Testing the harmonic approximation for a cosh-type well on the line

(a) A particle on the line has H = −d²/dx² + V with V = cosh⁴x (ħ²/2m = 1). E₀ is its lowest energy. Let C be the estimate of E₀ from the harmonic approximation at the minimum of V. Prove or refute the claim E₀ ≥ C.
(b) As in (a), with V = 2 cosh⁴x.
(c) As in (a), with V = 4 cosh⁴x.

Bounds are rounded outwards (lower ones down, upper ones up), and in the proof C is rounded towards E₀. Gaps and percentages come from the rounded numbers as printed.

(a) The ground state has no node, so work among even states. Put y = sech²x ∈ (0, 1], so that y′ = −2y tanh x, tanh²x = 1 − y and V = 1/y².

V is least at x = 0, where V ≈ 1 + 2x², a 1-dimensional oscillator. So C = 1 + √2 < 2.415.

For real W(x), integrating ‖ψ′ + Wψ‖² by parts gives H = A†A + U, with A = d/dx + W and U = V + W′ − W². As A†A ≥ 0, E₀ ≥ inf U, and a number lies under U if the difference can be written with no negative term. With W = (a/y + b) tanh x, U = (1 − a²)/y² + (a² − 2ab + 2a)/y + 2ab − b² − a + (b² + b)y, and inf U is largest near a = 1.00 and b = 0.919. For W = (1/y + 1) tanh x,
  W′ = 2/y − 1 + y and W² = 1/y² + 1/y − 1 − y
  U = 1/y + 2y
  y(U − 14/5) = 1 − 14y/5 + 2y² = 2(y − 7/10)² + 1/50 ≥ 0
so E₀ ≥ 14/5 = 2.8. That exceeds C, so the claim is true here.

Upper bound. The mean energy of any trial state is at least E₀. The state ψ = (sech x)^a has ⟨yⁿ⁺¹⟩/⟨yⁿ⟩ = 2(a + n)/(2a + 2n + 1), and kinetic energy a²/(2a + 1). So ⟨H⟩ = a²/(2a + 1) + (2a − 1)(2a − 3)/(4(a − 1)(a − 2)), which has a minimum near a = 3.30, and a = 3 gives E₀ ≤ 9/7 + 15/8 = 177/56 < 3.161.

A more flexible state does better. Take ψ = (1 − y/2)φ with φ = sech⁴x, so that ψ′/φ = (3y − 4) tanh x. Averaging over the normalized φ², ⟨yⁿ⁺¹⟩/⟨yⁿ⟩ = 2(n + 4)/(2n + 9), so ⟨1/y²⟩ = 35/24, ⟨1/y⟩ = 7/6, ⟨y⟩ = 8/9, ⟨y²⟩ = 80/99 and ⟨y³⟩ = 320/429. Then
  norm = ⟨1 − y + y²/4⟩ = 1 − 8/9 + 20/99 = 31/99
  kinetic = ⟨16 − 40y + 33y² − 9y³⟩ = 16 − 320/9 + 80/3 − 960/143 = 512/1287
  potential = ⟨1/y² − 1/y + 1/4⟩ = 35/24 − 7/6 + 1/4 = 13/24
and E₀ ≤ (512/1287 + 13/24)/(31/99) = 9673/3224 < 3.001.

So 2.800 ≤ E₀ ≤ 3.001, a gap of 10% of the zero-point energy (1.95). Numerically (uncertified) E₀ ≈ 2.9454. On the same scale the lower bound misses it by 7.5%, and the upper bounds 3.161 and 3.001 by 11% and 2.9%. C ≈ 2.4142 lies below the numerical E₀ by 27% of that scale.

(b) Put y = sech²x ∈ (0, 1], so that y′ = −2y tanh x, tanh²x = 1 − y and V = 2/y².

V is least at x = 0, where V ≈ 2 + 4x², a 1-dimensional oscillator. So C = 2 + 2 = 4.

With W = (a/y + b) tanh x, U = (2 − a²)/y² + (a² − 2ab + 2a)/y + 2ab − b² − a + (b² + b)y, and inf U is largest near a = 1.41 and b = 1.11. For W = (7/(5y) + 6/5) tanh x,
  W′ = 14/(5y) − 7/5 + 6y/5 and W² = 49/(25y²) + 7/(5y) − 48/25 − 36y/25
  U = 1/(25y²) + 7/(5y) + 13/25 + 66y/25
  y²(U − 221/50) = 1/25 + 7y/5 − 39y²/10 + 66y³/25 = (y − 3/4)²(3/50 + 66y/25) + 1/160 + y/200 ≥ 0
so E₀ ≥ 221/50 = 4.42. That exceeds C, so the claim is true here.

Upper bound. The state ψ = (sech x)^a has ⟨yⁿ⁺¹⟩/⟨yⁿ⟩ = 2(a + n)/(2a + 2n + 1), and kinetic energy a²/(2a + 1). So ⟨H⟩ = a²/(2a + 1) + (2a − 1)(2a − 3)/(2(a − 1)(a − 2)), which has a minimum near a = 3.86, and a = 4 gives E₀ ≤ 16/9 + 35/12 = 169/36 < 4.695.

A more flexible state does better. Take ψ = (1 − 2y/3)φ with φ = (sech x)^(11/2), so that ψ′/φ = (5y − 11/2) tanh x. Averaging over the normalized φ², ⟨yⁿ⁺¹⟩/⟨yⁿ⟩ = (2n + 11)/(2(n + 6)), so ⟨1/y²⟩ = 80/63, ⟨1/y⟩ = 10/9, ⟨y⟩ = 11/12, ⟨y²⟩ = 143/168 and ⟨y³⟩ = 715/896. Then
  norm = ⟨1 − 4y/3 + 4y²/9⟩ = 1 − 11/9 + 143/378 = 59/378
  kinetic = ⟨121/4 − 341y/4 + 80y² − 25y³⟩ = 121/4 − 3751/48 + 1430/21 − 17875/896 = 671/2688
  potential = ⟨2/y² − 8/(3y) + 8/9⟩ = 160/63 − 80/27 + 8/9 = 88/189
and E₀ ≤ (671/2688 + 88/189)/(59/378) = 17303/3776 < 4.583.

So 4.420 ≤ E₀ ≤ 4.583, a gap of 6.4% of the zero-point energy (2.55). Numerically (uncertified) E₀ ≈ 4.5515. On the same scale the lower bound misses it by 5.2%, and the upper bounds 4.695 and 4.583 by 5.6% and 1.2%. C = 4 lies below the numerical E₀ by 22% of that scale.

(c) Put y = sech²x ∈ (0, 1], so that y′ = −2y tanh x, tanh²x = 1 − y and V = 4/y².

V is least at x = 0, where V ≈ 4 + 8x², a 1-dimensional oscillator. So C = 4 + √8 = 4 + 2√2 < 6.829.

With W = (a/y + b) tanh x, U = (4 − a²)/y² + (a² − 2ab + 2a)/y + 2ab − b² − a + (b² + b)y, and inf U is largest near a = 2.00 and b = 1.37. For W = (2/y + 4/3) tanh x,
  W′ = 4/y − 2 + 4y/3 and W² = 4/y² + 4/(3y) − 32/9 − 16y/9
  U = 8/(3y) + 14/9 + 28y/9
  y(U − 2369/324) = 8/3 − 1865y/324 + 28y²/9 = (28/9)(y − 11/12)² + (17/324)(1 − y) ≥ 0
so E₀ ≥ 2369/324 > 7.311. That exceeds C, so the claim is true here.

Upper bound. The state ψ = (sech x)^a has ⟨yⁿ⁺¹⟩/⟨yⁿ⟩ = 2(a + n)/(2a + 2n + 1), and kinetic energy a²/(2a + 1). So ⟨H⟩ = a²/(2a + 1) + (2a − 1)(2a − 3)/((a − 1)(a − 2)), which has a minimum near a = 4.67, and a = 5 gives E₀ ≤ 25/11 + 21/4 = 331/44 < 7.523.

A more flexible state does better. Take ψ = (1 − 2y/3)φ with φ = (sech x)^(13/2), so that ψ′/φ = (17y/3 − 13/2) tanh x. Averaging over the normalized φ², ⟨yⁿ⁺¹⟩/⟨yⁿ⟩ = (2n + 13)/(2(n + 7)), so ⟨1/y²⟩ = 40/33, ⟨1/y⟩ = 12/11, ⟨y⟩ = 13/14, ⟨y²⟩ = 195/224 and ⟨y³⟩ = 1105/1344. Then
  norm = ⟨1 − 4y/3 + 4y²/9⟩ = 1 − 26/21 + 65/168 = 25/168
  kinetic = ⟨169/4 − 1391y/12 + 952y²/9 − 289y³/9⟩ = 169/4 − 18083/168 + 1105/12 − 319345/12096 = 3575/12096
  potential = ⟨4/y² − 16/(3y) + 16/9⟩ = 160/33 − 64/11 + 16/9 = 80/99
and E₀ ≤ (3575/12096 + 80/99)/(25/168) = 29369/3960 < 7.417.

So 7.311 ≤ E₀ ≤ 7.417, a gap of 3.1% of the zero-point energy (3.40). Numerically (uncertified) E₀ ≈ 7.3969. On the same scale the lower bound misses it by 2.5%, and the upper bounds 7.523 and 7.417 by 3.7% and 0.59%. C ≈ 6.8284 lies below the numerical E₀ by 17% of that scale.